Grand potential of free fermions on the stacked square–octagon lattice at T = 1/2

The infinite stacked square–octagon lattice has sites A, B, C and D in each cell (r₁,r₂,r₃). The bonds are A–A(0,0,1), A–B, A–C, A–D(0,−1,0), B–B(0,0,1), B–C(−1,0,0), B–D, C–C(0,0,1), C–D, D–D(0,0,1) and their translates, where a bare letter means cell 0. Spinless fermions hop with the one-particle matrix h, whose elements are −1 on every bond, with site energies 1 on A and −1 on B, C, D measured from the chemical potential. With Boltzmann's constant 1, bound W = −1/4 − T ln 2 − Ω, where Ω is the grand potential per site.

Bounds are rounded outwards (lower ones down, upper ones up), and the gaps between them come from the printed numbers.

Over h's eigenvalues ε, Ω = ⟨ε⟩/2 − T⟨ln 2cosh(ε/2T)⟩. So W is the mean of g(x) = (1/2) ln cosh(√x) over the spectrum of x = h². As a sum of T ln(1 + x/ν²) over Matsubara frequencies ν, g has derivatives of alternating sign. The largest absolute row sum of h is 6, so x ≤ 36.

Summing the squares in a row of hᵏ gives the diagonal of h²ᵏ.
At A, h²: 6×1² = 6; h⁴: 6² + 9×2² + 6×1² = 78; h⁶: 2×15² + 2×13² + 12² + 10² + 2×6² + 16×3² + 3×2² + 12×1² = 1272; h⁸: 78² + 42² + 4×40² + 2×36² + 4×28² + 4×22² + 2×12² + 6×8² + 10×6² + 29×4² + 11×2² + 6×1² = 23458.
At B and C, h²: 6×1² = 6; h⁴: 6² + 11×2² + 6×1² = 86; h⁶: 3×15² + 2×14² + 13² + 6×6² + 4² + 17×3² + 2×2² + 11×1² = 1640; h⁸: 86² + 2×48² + 2×46² + 5×44² + 2×40² + 2×28² + 26² + 3×22² + 2×16² + 8×12² + 4×8² + 11×6² + 26×4² + 13×2² + 6×1² = 35602.
At D, h²: 6×1² = 6; h⁴: 6² + 11×2² + 6×1² = 86; h⁶: 4×15² + 14² + 12² + 6×6² + 18×3² + 3×2² + 10×1² = 1640; h⁸: 86² + 4×48² + 2×46² + 2×44² + 42² + 2×36² + 2×28² + 2×26² + 2×22² + 10×12² + 6×8² + 8×6² + 29×4² + 11×2² + 6×1² = 35586.

For k = 0, 1, …, the moments mₖ = ⟨xᵏ⟩ begin 1, 6, 84, 1548, 32562, 742276, 17884344, 448787240. The means of (36 − x)xᵏ begin 30, 132, 1476, 23166, 429956, 8837592.

A Gauss, Radau or Lobatto rule replaces the spectrum by a few weighted nodes with the same moments up to order K, fixing none, one or both ends of x's range as nodes. The others are the roots of a polynomial that is orthogonal under the weight which vanishes at those ends. The rule integrates a Hermite interpolant of g, whose remainder has one sign, so rules with a node at 0 give lower bounds and the others upper bounds.
K = 1: Lobatto gives (5/6) g(0) + (1/6) g(36), so W ≥ 0.442.
   Gauss gives g(6), so W ≤ 0.882.
K = 2: Radau gives (4/7) g(0) + (3/7) g(14), so W ≥ 0.653.
   Radau gives (75/79) g(22/5) + (4/79) g(36) ≈ 0.6738 + 0.1344, so W ≤ 0.809.
K = 3: Lobatto gives (373/738) g(0) + 0.47565 g(123/11) + (31/1638) g(36) ≈ 0 + 0.6307 + 0.0502, so W ≥ 0.680.
   Gauss, from the roots of 4x² − 87x + 186, gives 0.78773 g((87 − √4593)/8) + 0.2123 g((87 + √4593)/8) ≈ 0.3550 + 0.3933, so W ≤ 0.749.
K = 4: Radau, from the roots of 62x² − 1815x + 9414, gives (622/1569) g(0) + 0.4812 g(6.737) + 0.1224 g(22.54) ≈ 0 + 0.459 + 0.248, so W ≥ 0.707.
   Radau, from the roots of 746x² − 13893x + 24426, gives 0.7354 g(1.966) + 0.25699 g(16.658) + 0.007599 g(36) ≈ 0.2823 + 0.4354 + 0.0202, so W ≤ 0.738.
K = 5: Lobatto, from the roots of 73278x² − 1880098x + 8162625, gives 0.3569 g(0) + 0.4797 g(5.536) + 0.1599 g(20.12) + 0.003512 g(36) ≈ 0 + 0.400 + 0.303 + 0.009, so W ≥ 0.712.
   Gauss, from the roots of 11196x³ − 424138x² + 3796341x − 4481862, gives 0.6402 g(1.388) + 0.288828 g(11.5734) + 0.070972 g(24.922) ≈ 0.1842 + 0.3914 + 0.1526, so W ≤ 0.729.

Gaps are relative to the last row's midpoint, W ≈ 0.722, and some odd K are skipped.
K | W ≥ | W ≤ | gap/W
6 | 0.7182 | 0.7258 | 1.1%
7 | 0.7194 | 0.7233 | 0.54%
8 | 0.7206 | 0.7227 | 0.29%
10 | 0.72130 | 0.72187 | 0.079%
12 | 0.72148 | 0.72165 | 0.024%
14 | 0.721533 | 0.721580 | 0.0065%
These rules and 14 exact moments took 0.6 s. The high-temperature series begins 3/2 − 7/2 + 86/5 − 30753/280 ≈ −94.63, with growing terms. At K = 8, knowing only x ≤ 72 gives W ≤ 0.7231, and having no ceiling W ≤ 0.7233, which multiply the gap by 1.2 and 1.3.

Now reverse the hopping's sign on the A–A(0,0,1) bonds.
At A, h²: 6×1² = 6; h⁴: 6² + 3×2² + 6×1² = 54; h⁶: 10² + 4×9² + 8² + 2×3² + 11×2² + 26×1² = 576.
At B and C, h²: 6×1² = 6; h⁴: 6² + 9×2² + 6×1² = 78; h⁶: 15² + 2×14² + 2×13² + 9² + 4×6² + 3×4² + 9×3² + 4×2² + 19×1² = 1344.
At D, h²: 6×1² = 6; h⁴: 6² + 9×2² + 6×1² = 78; h⁶: 2×15² + 14² + 2×13² + 8² + 4×6² + 12×3² + 7×2² + 16×1² = 1344.
The moments become 1, 6, 72, 1152, 21890, 461276, …, first differing at m₂. With the same K for both models, it takes K = 4 to prove that this lowers Ω, by W ≥ 0.741 against the old bound, W ≤ 0.738.